Bounds without integrals for a well between two plateaus

(a) A particle on the line has H = −d²/dx² + V with V = 4 tanh⁴x + tanh x (ħ²/2m = 1). E₀ is its lowest energy. Enclose E₀ between the extremes of local energies.
(b) As in (a), with V = 12 tanh⁴x + tanh x.
(c) As in (a), with V = 60 tanh⁴x + tanh x.

Bounds are rounded outwards (lower ones down, upper ones up). Gaps and percentages come from the rounded numbers as printed.

(a) Put t = tanh x ∈ (−1, 1), so that t′ = 1 − t² and V = 4t⁴ + t, which tends to 3 on the left and 5 on the right.

The positive function φ = exp(−∫W dx) has the local energy U = Hφ/φ = V + W′ − W². Barta's inequality gives E₀ ≥ inf U. If φ has finite energy, its energy is an average of U, so E₀ ≤ sup U too.

With W = bt + a, U = 4t⁴ − (b² + b)t² + (1 − 2ab)t + b − a², and inf U is largest near a = 0.397 and b = 1.26. For W = 4t/3 + 1/3,
  W′ = 4/3 − 4t²/3 and W² = 16t²/9 + 8t/9 + 1/9
  U = 4t⁴ − 28t²/9 + t/9 + 11/9
  U − 27/50 = 4t⁴ − 28t²/9 + t/9 + 307/450 = 4(t² − 2/5)² + (4/45)(t + 5/8)² + 3/400 ≥ 0
so E₀ ≥ 27/50 = 0.54.

The same form can make sup U small instead. For W = 5t/3 + 1/3,
  W′ = 5/3 − 5t²/3 and W² = 25t²/9 + 10t/9 + 1/9
  U = 4t⁴ − 40t²/9 − t/9 + 14/9
  25/16 − U = −4t⁴ + 40t²/9 + t/9 + 1/144 = (4/9)(t + 1/8)² + 4t²(t + 1)(1 − t) ≥ 0
so E₀ ≤ 25/16 < 1.563. Here W runs from −4/3 to 2, so φ decays at both ends.

With W = kt³ + bt + a, U = −k²t⁶ + (−2bk − 3k + 4)t⁴ − 2akt³ + (−b² − b + 3k)t² + (1 − 2ab)t + b − a², and inf U is largest near a = 0.370, b = 1.10 and k = 0.574. For W = 3t³/5 + 43t/40 + 7/20,
  W′ = −9t⁴/5 + 29t²/40 + 43/40 and W² = 9t⁶/25 + 129t⁴/100 + 21t³/50 + 1849t²/1600 + 301t/400 + 49/400
  U = −9t⁶/25 + 91t⁴/100 − 21t³/50 − 689t²/1600 + 99t/400 + 381/400
  U − 131/160 = (t + 1/2)²[(1 − t)[(t − 2/3)²(9t/25 + 12/25) + (89/300 − 4t/25)] + 1/40] + 39t²/1600 ≥ 0
so E₀ ≥ 131/160 > 0.818.

The same form can make sup U small instead. For W = 3t³/4 + 9t/8 + 2/5,
  W′ = −9t⁴/4 + 9t²/8 + 9/8 and W² = 9t⁶/16 + 27t⁴/16 + 3t³/5 + 81t²/64 + 9t/10 + 4/25
  U = −9t⁶/16 + t⁴/16 − 3t³/5 − 9t²/64 + t/10 + 193/200
  99/100 − U = (t + 3/4)²[(t − 1/4)²[(9/16)(t − 1/2)² + 17847/73600] + (6889/36800)(t − 51/664)²] + (251t/40960 + 715/65536) ≥ 0
so E₀ ≤ 99/100 = 0.99. Here W runs from −59/40 to 91/40, so φ decays at both ends.

So 0.818 ≤ E₀ ≤ 0.990, a gap of 14% of the zero-point energy (1.23). Numerically (uncertified) E₀ ≈ 0.9318. On the same scale the lower bounds 0.540 and 0.818 miss it by 32% and 9.3%, and the upper bounds 1.563 and 0.990 by 51% and 4.7%.

(b) Put t = tanh x ∈ (−1, 1), so that t′ = 1 − t² and V = 12t⁴ + t, which tends to 11 on the left and 13 on the right.

With W = bt³ + at, U = −b²t⁶ + (−2ab − 3b + 12)t⁴ + (−a² − a + 3b)t² + t + a, and inf U is largest near a = 1.56 and b = 1.56. For W = 3t³/2 + 3t/2,
  W′ = −9t⁴/2 + 3t² + 3/2 and W² = 9t⁶/4 + 9t⁴/2 + 9t²/4
  U = −9t⁶/4 + 3t⁴ + 3t²/4 + t + 3/2
  U − 5/4 = −9t⁶/4 + 3t⁴ + 3t²/4 + t + 1/4 = (t + 1/3)²[(t − 1/3)²[(9/4)(t + 1)(1 − t) + 1/4] + 41/33] + (1/11)(t + 17/18)² ≥ 0
so E₀ ≥ 5/4 = 1.25.

The same form can make sup U small instead. For W = 3t³/2 + 2t,
  W′ = −9t⁴/2 + 5t²/2 + 2 and W² = 9t⁶/4 + 6t⁴ + 4t²
  U = −9t⁶/4 + 3t⁴/2 − 3t²/2 + t + 2
  11/5 − U = 9t⁶/4 − 3t⁴/2 + 3t²/2 − t + 1/5 = (5/4)(t − 2/5)² + (9/4)t²(t² − 1/3)² ≥ 0
so E₀ ≤ 11/5 = 2.2. Here W runs from −7/2 to 7/2, so φ decays at both ends.

With W = kt³ + bt + a, U = −k²t⁶ + (−2bk − 3k + 12)t⁴ − 2akt³ + (−b² − b + 3k)t² + (1 − 2ab)t + b − a², and inf U is largest near a = 0.245, b = 1.79 and k = 1.34. For W = 4t³/3 + 53t/30 + 1/4,
  W′ = −4t⁴ + 67t²/30 + 53/30 and W² = 16t⁶/9 + 212t⁴/45 + 2t³/3 + 2809t²/900 + 53t/60 + 1/16
  U = −16t⁶/9 + 148t⁴/45 − 2t³/3 − 799t²/900 + 7t/60 + 409/240
  U − 81/50 = (t − 1/2)²[(t + 7/20)²[(1 − t)(16t/9 + 104/45) + 53/225] + (2t/125 + 541/30000)] + (2/75)(t + 1/4)² ≥ 0
so E₀ ≥ 81/50 = 1.62.

So 1.62 ≤ E₀ ≤ 2.20, a gap of 30% of the zero-point energy (1.93). Numerically (uncertified) E₀ ≈ 1.727. On the same scale the lower bounds 1.25 and 1.62 miss it by 25% and 5.5%, and the upper by 25%.

(c) Put t = tanh x ∈ (−1, 1), so that t′ = 1 − t² and V = 60t⁴ + t, which tends to 59 on the left and 61 on the right.

With W = bt³ + at, U = −b²t⁶ + (−2ab − 3b + 60)t⁴ + (−a² − a + 3b)t² + t + a, and inf U is largest near a = 3.31 and b = 4.18. For W = 4t³ + 10t/3,
  W′ = −12t⁴ + 26t²/3 + 10/3 and W² = 16t⁶ + 80t⁴/3 + 100t²/9
  U = −16t⁶ + 64t⁴/3 − 22t²/9 + t + 10/3
  U − 89/30 = −16t⁶ + 64t⁴/3 − 22t²/9 + t + 11/30 = (t + 1/3)²[(t − 1/3)²[16(t + 1)(1 − t) + 16/9] + 301/1242] + (605/414)(t + 142/495)² ≥ 0
so E₀ ≥ 89/30 > 2.96.

The same form can make sup U small instead. For W = 14t³/3 + 11t/3,
  W′ = −14t⁴ + 31t²/3 + 11/3 and W² = 196t⁶/9 + 308t⁴/9 + 121t²/9
  U = −196t⁶/9 + 106t⁴/9 − 28t²/9 + t + 11/3
  367/96 − U = 196t⁶/9 − 106t⁴/9 + 28t²/9 − t + 5/32 = (t − 1/2)²[(t − 1/12)²[(196/9)(t + 7/12)² + 199/162] + (91t/243 + 2137/5184)] + (11/18)(t − 1/4)² ≥ 0
so E₀ ≤ 367/96 < 3.83. Here W runs from −25/3 to 25/3, so φ decays at both ends.

So 2.96 ≤ E₀ ≤ 3.83, a gap of 24% of the zero-point energy (3.58). Numerically (uncertified) E₀ ≈ 3.460. On the same scale the lower bound misses it by 14%, and the upper by 10%.